Onsager's bound with moving nuclei: two of charge 6 and mass 1/2, with six of charge −1

In the 3D continuum and in atomic units, two particles of mass 1/2 and charge 6 and six of mass 1 and charge −1 interact by Coulomb forces alone. No exchange symmetry is imposed. Bound E, the bottom of the spectrum at zero total momentum.

Final and intermediate bounds are rounded outwards (lower ones down, upper ones up), with their coefficients rounded in the safe direction. Gaps come from the printed bounds.

1. Equal shares. Drop the repulsions, and let each particle split its kinetic energy equally among its attractive pairs. Each of the 12 pairs is a hydrogen atom, ak² − 6/r ≥ −36/(4a), where k is conjugate to r and a = 1/6 + 1/4 = 5/12. So E ≥ −432/(4·(5/12)) = −259.2.

2. Tuned shares. Write the momenta as Q/2 + uᵢ for the positive particles and −Q/6 + vⱼ for the negative ones, where Σ uᵢ = Σ vⱼ = 0. Let S = Σ uᵢ² and S′ = Σ vⱼ². The commutators of rᵢⱼ with uᵢ, −vⱼ and Q are 1/2, 5/6 and 1 times the canonical one. The kinetic energy is S + S′/2 + 7Q²/12. Since (1/2)·0.485 + (5/6)·0.594 + 0.2625 = 1, k = 0.485uᵢ − 0.594vⱼ + 0.2625Q is conjugate to rᵢⱼ, and Σ k² ≤ 1.4114S + 0.70568S′ + 0.82688Q². With a = 0.705, aΣ k² is at most the kinetic energy, term by term, so E ≥ −432/(4·0.705) = −7200/47 ≥ −153.20.

3. Onsager's argument. Split 1/r = w + s with s = δ/(e^(δr) − 1). At wavenumber cδ, w's Fourier transform is proportional to 1/c² − Σ 2n/(n² + c²)², which is positive (Mathieu). So Σ qᵢqⱼw ≥ 0 with i = j included, and w(0) = δ/2. The w terms of all pairs are at least −(2·36 + 6)δ/4. Of the s terms keep only the attractions, with the last step's a and Hulthén's ak² − 6s ≥ −(6 − aδ)²/(4a):
E ≥ −12(6 − 0.705δ)²/(4·0.705) − 39δ/2 ≥ −153.20 + 33δ/2 − 2.115δ². At δ = 3.9, E ≥ −121.02.

4. A trial state. Form two separate atoms. In a product of e^(−ζr) about a nucleus, the recoil's cross terms vanish, and the reduced mass is 1/3. Each pair repels by 5ζ/8.
With three particles attached, the energy 9ζ²/2 − 18ζ + 15ζ/8 is −1849/128 at ζ = 43/24.
So E ≤ −2·(1849/128) = −1849/64 ≤ −28.89.

Result: −121.02 ≤ E ≤ −28.89. Relative to the trial state's total binding, 28.89, the gaps are 797% (equal shares), 430% (tuned shares) and 319% (Onsager).

Second case. Two particles of mass 1 and charge 6 and six of mass 1 and charge −1 interact by Coulomb forces alone.

1. Equal shares. Each of the 12 pairs is a hydrogen atom, ak² − 6/r ≥ −36/(4a), where k is conjugate to r and a = 1/12 + 1/4 = 1/3. So E ≥ −432/(4·(1/3)) = −324.

2. Tuned shares. The kinetic energy is S/2 + S′/2 + Q²/3. Since (1/2)·0.397 + (5/6)·0.687 + 0.229 = 1, k = 0.397uᵢ − 0.687vⱼ + 0.229Q is conjugate to rᵢⱼ, and Σ k² ≤ 0.94566S + 0.94394S′ + 0.62930Q². With a = 0.528, aΣ k² is at most the kinetic energy, term by term, so E ≥ −432/(4·0.528) = −2250/11 ≥ −204.6.

3. Onsager's argument. The w terms of all pairs are at least −(2·36 + 6)δ/4.
E ≥ −12(6 − 0.528δ)²/(4·0.528) − 39δ/2 ≥ −204.6 + 33δ/2 − 1.584δ². At δ = 5.2, E ≥ −161.7.

4. A trial state. Form two separate atoms. In a product of e^(−ζr) about a nucleus, the recoil's cross terms vanish, and the reduced mass is 1/2. Each pair repels by 5ζ/8.
With three particles attached, the energy 3ζ² − 18ζ + 15ζ/8 is −5547/256 at ζ = 43/16.
So E ≤ −2·(5547/256) = −5547/128 ≤ −43.3.

Result: −161.7 ≤ E ≤ −43.3. Relative to the trial state's total binding, 43.3, the gaps are 648% (equal shares), 373% (tuned shares) and 273% (Onsager).

Third case. Two particles of mass 4 and charge 6 and six of mass 1 and charge −1 interact by Coulomb forces alone.

1. Equal shares. Each of the 12 pairs is a hydrogen atom, ak² − 6/r ≥ −36/(4a), where k is conjugate to r and a = 1/48 + 1/4 = 13/48. So E ≥ −432/(4·(13/48)) = −5184/13 ≥ −398.8.

2. Tuned shares. The kinetic energy is S/8 + S′/2 + 7Q²/48. Since (1/2)·0.241 + (5/6)·0.835 + 551/3000 = 1, k = 0.241uᵢ − 0.835vⱼ + (551/3000)Q is conjugate to rᵢⱼ, and Σ k² ≤ 0.34849S + 1.3945S′ + 0.40481Q². With a = 0.358, aΣ k² is at most the kinetic energy, term by term, so E ≥ −432/(4·0.358) = −54000/179 ≥ −301.7.

3. Onsager's argument. The w terms of all pairs are at least −(2·36 + 6)δ/4.
E ≥ −12(6 − 0.358δ)²/(4·0.358) − 39δ/2 ≥ −301.7 + 33δ/2 − 1.074δ². At δ = 7.7, E ≥ −238.4.

4. A trial state. Form two separate atoms. In a product of e^(−ζr) about a nucleus, the recoil's cross terms vanish, and the reduced mass is 0.8. Each pair repels by 5ζ/8.
With three particles attached, the energy 15ζ²/8 − 18ζ + 15ζ/8 is −34.66875 at ζ = 4.3.
So E ≤ −2·34.66875 ≤ −69.3.

Result: −238.4 ≤ E ≤ −69.3. Relative to the trial state's total binding, 69.3, the gaps are 475% (equal shares), 335% (tuned shares) and 244% (Onsager).

Fourth case. Two particles of mass 10 and charge 6 and six of mass 1 and charge −1 interact by Coulomb forces alone.

1. Equal shares. Each of the 12 pairs is a hydrogen atom, ak² − 6/r ≥ −36/(4a), where k is conjugate to r and a = 1/120 + 1/4 = 31/120. So E ≥ −432/(4·(31/120)) = −12960/31 ≥ −418.1.

2. Tuned shares. The kinetic energy is S/20 + S′/2 + 13Q²/120. Since (1/2)·0.164 + (5/6)·0.897 + 0.1705 = 1, k = 0.164uᵢ − 0.897vⱼ + 0.1705Q is conjugate to rᵢⱼ, and Σ k² ≤ 0.16138S + 1.6093S′ + 0.34885Q². With a = 0.309, aΣ k² is at most the kinetic energy, term by term, so E ≥ −432/(4·0.309) = −36000/103 ≥ −349.6.

3. Onsager's argument. The w terms of all pairs are at least −(2·36 + 6)δ/4.
E ≥ −12(6 − 0.309δ)²/(4·0.309) − 39δ/2 ≥ −349.6 + 33δ/2 − 0.927δ². At δ = 8.9, E ≥ −276.2.

4. A trial state. Form two separate atoms. In a product of e^(−ζr) about a nucleus, the recoil's cross terms vanish, and the reduced mass is 10/11. Each pair repels by 5ζ/8.
With three particles attached, the energy 1.65ζ² − 18ζ + 15ζ/8 is −27735/704 at ζ = 215/44.
So E ≤ −2·(27735/704) = −27735/352 ≤ −78.7.

Result: −276.2 ≤ E ≤ −78.7. Relative to the trial state's total binding, 78.7, the gaps are 431% (equal shares), 344% (tuned shares) and 251% (Onsager).